Binary alloy on the close-packed bilayer, with V₁, V₁′, V₂ and V₃

The infinite close-packed bilayer consists of the integer points (x, y, z) with z = 0 or 1 and x − y ≡ z mod 3, with metric R² = x² + xy + y² + 2z². Each site has an occupation n = 0 or 1, and H = Σ V nᵢnⱼ, counting each pair once, with couplings labelled by symmetry class. A solute atom has n = 1, and a host atom n = 0.

class | R² | example | pairs per site
1 | 3 | (0,0,0) to (1,1,0), Δz = 0 | 3
1′ | 3 | (0,0,0) to (1,0,1), Δz = ±1 | 3/2
2 | 6 | (0,0,0) to (0,2,1) | 3/2
3 | 9 | (0,0,0) to (3,0,0), Δz = 0 | 3

Bound the least energy per site E₀ at each concentration θ from 0 to 1/2, for (V₁, V₁′, V₂, V₃) = (12, −2, −2, 1), (6, 3, 4, 2), (20, 12, 5, −8), (6, −5, 5, 1) and (8, 3, −3, 2).

With spatial averages θ = ⟨n⟩ and P = ⟨nᵢnⱼ⟩, the energy per site is E = 3V₁P₁ + (3/2)V₁′P₁′ + (3/2)V₂P₂ + 3V₃P₃. An inequality that holds in every state of a small cluster can be averaged over all the cluster's symmetry images. That makes it a linear constraint on these moments in any configuration, periodic or not. Below, a, b, c, … are the values on a cluster's sites, in order, and brackets give the classes of their pairs. Coexisting domains of two structures attain the chord between their points (θ, E). Kanamori's method proves a chord to be E₀ by writing E minus the chord as a sum of nonnegative terms.

For (12, −2, −2, 1), E = 36P₁ − 3P₁′ − 3P₂ + 3P₃. A search of periodic cells suggests these structures, with moments (θ, P₁, P₁′, P₂, P₃):
I: the pure host; (0, 0, 0, 0, 0); E = 0
II: solute atoms only at (0,0,0), (0,2,1), with periods (2,2,0), (−2,4,0) (8-site cell); (1/4, 0, 0, 1/4, 0); E = −3/4
III: solute atoms only where y ≡ 0 mod 3 (6-site cell); (1/3, 0, 1/9, 1/9, 1/3); E = 1/3
IV: solute atoms only where x + y ≡ 0 mod 2 (4-site cell); (1/2, 1/6, 1/6, 1/2, 1/6); E = 9/2

On the 5-site cluster a (0,0,0), b (1,1,0), c (−1,2,0), d (1,0,1), e (0,2,1) [ab, ac, bc, de in class 1; ad, bd, be, ce in 1′; ae, cd in 2], the integer N = a+b+c−d−e has ⟨N⟩ = θ and ⟨N²⟩ = 5θ + 8P₁ − 8P₁′ − 4P₂, so N(N−1) ≥ 0 gives L₁ = θ + 2P₁ − 2P₁′ − P₂ ≥ 0.
Chord I–II is exact, as E + 3θ = 3L₁ + 30P₁ + 3P₁′ + 3P₃ ≥ 0.
On the right triangle a (0,0,0), b (3,0,0), c (1,0,1) [ac in 1′; bc in 2; ab in 3], (a−b+c)(a−b+c−1) ≥ 0 gives L₂ = θ + P₁′ − P₂ − P₃ ≥ 0.
On the rhombus a (2,−1,0), b (0,0,0), c (3,0,0), d (1,1,0) [ab, ac, ad, bd, cd in 1; bc in 3], N = a+b+c+d has ⟨N⟩ = 4θ and ⟨N²⟩ = 4θ + 10P₁ + 2P₃, so (N−1)(N−2) ≥ 0 gives L₃ = 1 − 4θ + 5P₁ + P₃ ≥ 0.
Chord II–III is exact, as E − (13θ − 4) = 2L₁ + L₂ + 4L₃ + 12P₁ ≥ 0.
On (0,0,0), (1,1,0), (−1,2,0) [all pairs in class 1], (a+b+c−1)(a+b+c−2) ≥ 0 gives L₄ = 1 − 3θ + 3P₁ ≥ 0.
Chord III–IV is exact, as E − (25θ − 8) = 2L₁ + L₂ + 4L₃ + 4L₄ ≥ 0.

The formation energies E − 33θ are −9 (II), −32/3 (III) and −12 (IV). A linear program at fixed θ also bounds E₀, starting from the range that the one-site moment leaves each term alone (Fréchet's inequalities). The table gives its bound at the θ of II, III and IV as larger clusters are admitted, and the worst gap there, relative to the 15/4 by which IV beats a random arrangement with the same θ, which has E = 33/4.

θ | 1/4 | 1/3 | 1/2 | gap
each term alone (Fréchet) | −3/2 | −2 | −3 | 200%
plus L on ≤ 3 sites | −3/2 | −2 | 3 | 62%
plus L on ≤ 4 sites | −3/2 | −1 | 7/2 | 36%
plus L on ≤ 5 sites | −3/4 | 1/3 | 9/2 | 0

For (6, 3, 4, 2), E = 18P₁ + (9/2)P₁′ + 6P₂ + 6P₃. The candidates are:
I: θ = 0, E = 0
V: solute atoms only where 4x − y ≡ 0, 7 mod 18 (12-site cell); (1/6, 0, 0, 0, 0); E = 0
VI: solute atoms only at (0,0,0), (1,0,1), with periods (2,2,0), (−2,4,0) (8-site cell); (1/4, 0, 1/12, 0, 0); E = 3/8
VII: solute atoms only where 4x − y ≡ 0, 1, 7, 12 mod 18 (12-site cell); (1/3, 1/18, 1/9, 0, 1/18); E = 11/6
VIII: solute atoms only where x + y + z ≡ 0 mod 2 (4-site cell); (1/2, 1/6, 1/3, 0, 1/6); E = 11/2

Chord I–V is exact, as E = 18P₁ + (9/2)P₁′ + 6P₂ + 6P₃ ≥ 0.
On the regular octahedron a (0,0,0), b (1,1,0), c (−1,2,0), d (1,0,1), e (−1,1,1), f (0,2,1) [ab, ac, bc, de, df, ef in 1; ad, ae, bd, bf, ce, cf in 1′; af, be, cd in 2], N = a+b+c+d+e+f has ⟨N⟩ = 6θ and ⟨N²⟩ = 6θ + 12P₁ + 12P₁′ + 6P₂, so (N−1)(N−2) ≥ 0 gives L₅ = 1 − 6θ + 6P₁ + 6P₁′ + 3P₂ ≥ 0.
Chord V–VI is exact, as E − ((9/2)θ − 3/4) = (3/4)L₅ + (27/2)P₁ + (15/4)P₂ + 6P₃ ≥ 0.
On the centred triangle a (0,0,0), b (3,0,0), c (1,1,0), d (0,3,0) [ac, bc, cd in 1; ab, ad, bd in 3], N = a+b+c+d has ⟨N⟩ = 4θ and ⟨N²⟩ = 4θ + 6P₁ + 6P₃, so (N−1)(N−2) ≥ 0 gives L₆ = 1 − 4θ + 3P₁ + 3P₃ ≥ 0.
Chord VI–VII is exact, as E − ((35/2)θ − 4) = (15/8)L₃ + (3/4)L₅ + (11/8)L₆ + (15/4)P₂ ≥ 0.
On the square a (0,0,0), b (1,1,0), c (−1,1,1), d (0,2,1) [ab, cd in 1; ac, bd in 1′; ad, bc in 2], N = a+b+c+d has ⟨N⟩ = 4θ and ⟨N²⟩ = 4θ + 4P₁ + 4P₁′ + 4P₂, so (N−1)(N−2) ≥ 0 gives L₇ = 1 − 4θ + 2P₁ + 2P₁′ + 2P₂ ≥ 0.
Chord VII–VIII is exact, as E − (22θ − 11/2) = (15/8)L₃ + (11/8)L₆ + (9/4)L₇ + (3/2)P₂ ≥ 0.
The formation energies E − (69/2)θ are −23/4 (V), −33/4 (VI), −29/3 (VII) and −47/4 (VIII). At θ = 1/2 the linear program's bound, with Fréchet's inequalities always kept, drops from 11/2 to 99/20 without L₆ and 19/4 without L₇. No other single L matters there.

For (20, 12, 5, −8), E = 60P₁ + 18P₁′ + (15/2)P₂ − 24P₃. The candidates are:
I: θ = 0, E = 0
IX: solute atoms only where 3x + z ≡ 0 mod 9 (6-site cell); (1/6, 0, 0, 0, 1/6); E = −4
III: θ = 1/3, E = −31/6
X: solute atoms only where 3x + z ≡ 0, 3, 7 mod 9 (6-site cell); (1/2, 1/6, 2/9, 2/9, 1/2); E = 11/3

On (0,0,0), (3,0,0) [in class 3], L₈ = ⟨a(1−b)⟩ = θ − P₃ ≥ 0.
Chord I–IX is exact, as E + 24θ = 24L₈ + 60P₁ + 18P₁′ + (15/2)P₂ ≥ 0.
Chord IX–III is exact, as E − (−7θ − 17/6) = L₂ + (17/6)L₅ + 23L₈ + 43P₁ ≥ 0.
On the sites of L₅, N = a+b+c+d+e+f has ⟨N⟩ = 6θ and ⟨N²⟩ = 6θ + 12P₁ + 12P₁′ + 6P₂, so (N−2)(N−3) ≥ 0 gives L₉ = 1 − 4θ + 2P₁ + 2P₁′ + P₂ ≥ 0.
Chord III–X is exact, as E − (53θ − 137/6) = L₂ + (43/3)L₄ + 23L₈ + (17/2)L₉ ≥ 0.
The formation energies E − (123/2)θ are −57/4 (IX), −77/3 (III) and −325/12 (X). At θ = 1/3 the linear program's bound drops from −31/6 to −11/2 without L₂. No other single L matters there.

For (6, −5, 5, 1), E = 18P₁ − (15/2)P₁′ + (15/2)P₂ + 3P₃. The candidates are:
I: θ = 0, E = 0
VI: θ = 1/4, E = −5/8
VIII: θ = 1/2, E = 1

On the regular tetrahedron a (2,−1,0), b (0,0,0), c (1,1,0), d (1,0,1) [ab, ac, bc in 1; ad, bd, cd in 1′], N = a+b+c−d has ⟨N⟩ = 2θ and ⟨N²⟩ = 4θ + 6P₁ − 6P₁′, so N(N−1) ≥ 0 gives L₁₀ = θ + 3P₁ − 3P₁′ ≥ 0.
Chord I–VI is exact, as E + (5/2)θ = (5/2)L₁₀ + (21/2)P₁ + (15/2)P₂ + 3P₃ ≥ 0.
Chord VI–VIII is exact, as E − ((13/2)θ − 9/4) = (15/8)L₃ + (3/8)L₆ + (5/2)L₁₀ + (15/2)P₂ ≥ 0.
The formation energies E − 21θ are −47/8 (VI) and −19/2 (VIII). At θ = 1/2 the linear program's bound drops from 1 to 17/20 without L₆ and 3/8 without L₁₀. No other single L matters there.

For (8, 3, −3, 2), E = 24P₁ + (9/2)P₁′ − (9/2)P₂ + 6P₃. The candidates are:
I: θ = 0, E = 0
II: θ = 1/4, E = −9/8
IV: θ = 1/2, E = 7/2

Chord I–II is exact, as E + (9/2)θ = (9/2)L₂ + 24P₁ + (21/2)P₃ ≥ 0.
Chord II–IV is exact, as E − ((37/2)θ − 23/4) = (9/2)L₂ + (27/8)L₃ + (19/8)L₆ ≥ 0.
The formation energies E − 30θ are −69/8 (II) and −23/2 (IV). At θ = 1/2 the linear program's bound drops from 7/2 to 25/8 without L₂ and 111/40 without L₆. No other single L matters there.

The searches whose results were kept took 0.03 s, with candidate clusters and inequalities already listed.